A two-dimensional electron and a repulsive charge in a magnetic field, with a flux line: moment bounds

In effective atomic units H = ½(p + A)² + 1/r in the continuum plane, with A_φ = 5r + (1/3)/r and no spin. Enclose E, the lowest level that goes as e^(imφ) with m = −1 and vanishes at the origin.

Bounds are rounded outwards (lower ones down, upper ones up). Gaps and percentages come from the printed numbers.

The radial potential is (2/9)/r² + 1/r − 10/3 + 12.5r². Without the charge, the lowest radial function is g = r^(2/3) exp(−2.5r²), at 5. Write E = 5 − b. Then b < 0, and g as a trial gives b ≥ −2.30 > −5.

The true radial function ψ is positive, so μⱼ = ∫rʲgψ dr are moments of a positive measure. Testing the equation against rʲg gives (b + 5j)μⱼ₊₁ = −μⱼ + ½j(j + 4/3)μⱼ₋₁. From μ₀ = 1,
  μ₁ = −1/b
  μ₂ = (−μ₁ + (7/6)μ₀)/(b + 5) = (6 + 7b)/[6b(5 + b)]
  μ₃ = (−μ₂ + (10/3)μ₁)/(b + 10) = (−106 − 27b)/[6b(5 + b)(10 + b)]
  μ₄ = (−μ₃ + (13/2)μ₂)/(b + 15) = (992 + 1042b + 91b²)/[12b(5 + b)(10 + b)(15 + b)]
  μ₅ = (−μ₄ + (32/3)μ₃)/(b + 20) = (−104736 − 35830b − 2001b²)/[36b(5 + b)(10 + b)(15 + b)(20 + b)]
  μ₆ = (−μ₅ + (95/6)μ₄)/(b + 25) = (2094272 + 2145700b + 275892b² + 8645b³)/[72b(5 + b)(10 + b)(15 + b)(20 + b)(25 + b)]

So every Hankel determinant of the moments is positive. Each is cleared of positive factors here, and solved within the interval left so far.
  μ₀μ₂ − μ₁²: −30 + 7b² > 0, so b ≤ −2.0701.
  μ₁μ₃ − μ₂²: 2820 + 570b − 412b² − 49b³ > 0, so b ≥ −2.2559.
  3×3, from μ₀ to μ₄: −468000 + 1035000b + 753900b² − 85200b³ − 112330b⁴ − 17777b⁵ − 784b⁶ > 0, so b ≤ −2.1879.
  3×3, from μ₁ to μ₅: 7322868000 + 4925844000b + 17473800b² − 656603400b³ − 203183180b⁴ − 26446918b⁵ − 1572887b⁶ − 34692b⁷ > 0, so b ≥ −2.1968.

To illustrate, take b a little off the final result. At b = −2.21, μ₁ to μ₅ are 0.452489, 0.255978, 0.160760, 0.117521 and 0.0897835, and the matrix from μ₁ has pivots 0.452, 0.0160 and −0.012. At b = −2.17, μ₁ to μ₄ are 0.460829, 0.249412, 0.164328 and 0.113551, and the matrix from μ₀ has pivots 1.00, 0.0370 and −0.015. So both are excluded.

Exact root isolation continues this, with abs(b) taken at the last upper bound:
last moment | degree in b | b ≥ | b ≤ | gap/abs(b) | seconds
μ₂ | 2 | −2.30 | −2.07 | 0.10 | 0.001
μ₃ | 3 | −2.26 | −2.07 | 0.087 | 0.001
μ₄ | 6 | −2.256 | −2.187 | 0.031 | 0.003
μ₅ | 7 | −2.1968 | −2.1879 | 0.0041 | 0.003
μ₆ | 12 | −2.1968 | −2.1935 | 0.0015 | 0.005
μ₇ | 14 | −2.19406 | −2.19351 | 2.5e-4 | 0.007
μ₈ | 20 | −2.19406 | −2.19386 | 9.1e-5 | 0.01
μ₉ | 22 | −2.193897 | −2.193861 | 1.6e-5 | 0.02
μ₁₀ | 30 | −2.193897 | −2.193884 | 5.9e-6 | 0.03
μ₁₁ | 33 | −2.1938871 | −2.1938846 | 1.1e-6 | 0.05
μ₁₂ | 42 | −2.19388706 | −2.19388624 | 3.7e-7 | 0.09
So 7.19388624 ≤ E ≤ 7.19388706. First-order theory gives b ≈ −√5·Γ(7/6)/Γ(5/3) ≈ −2.298, which overstates the repulsion by 4.7%.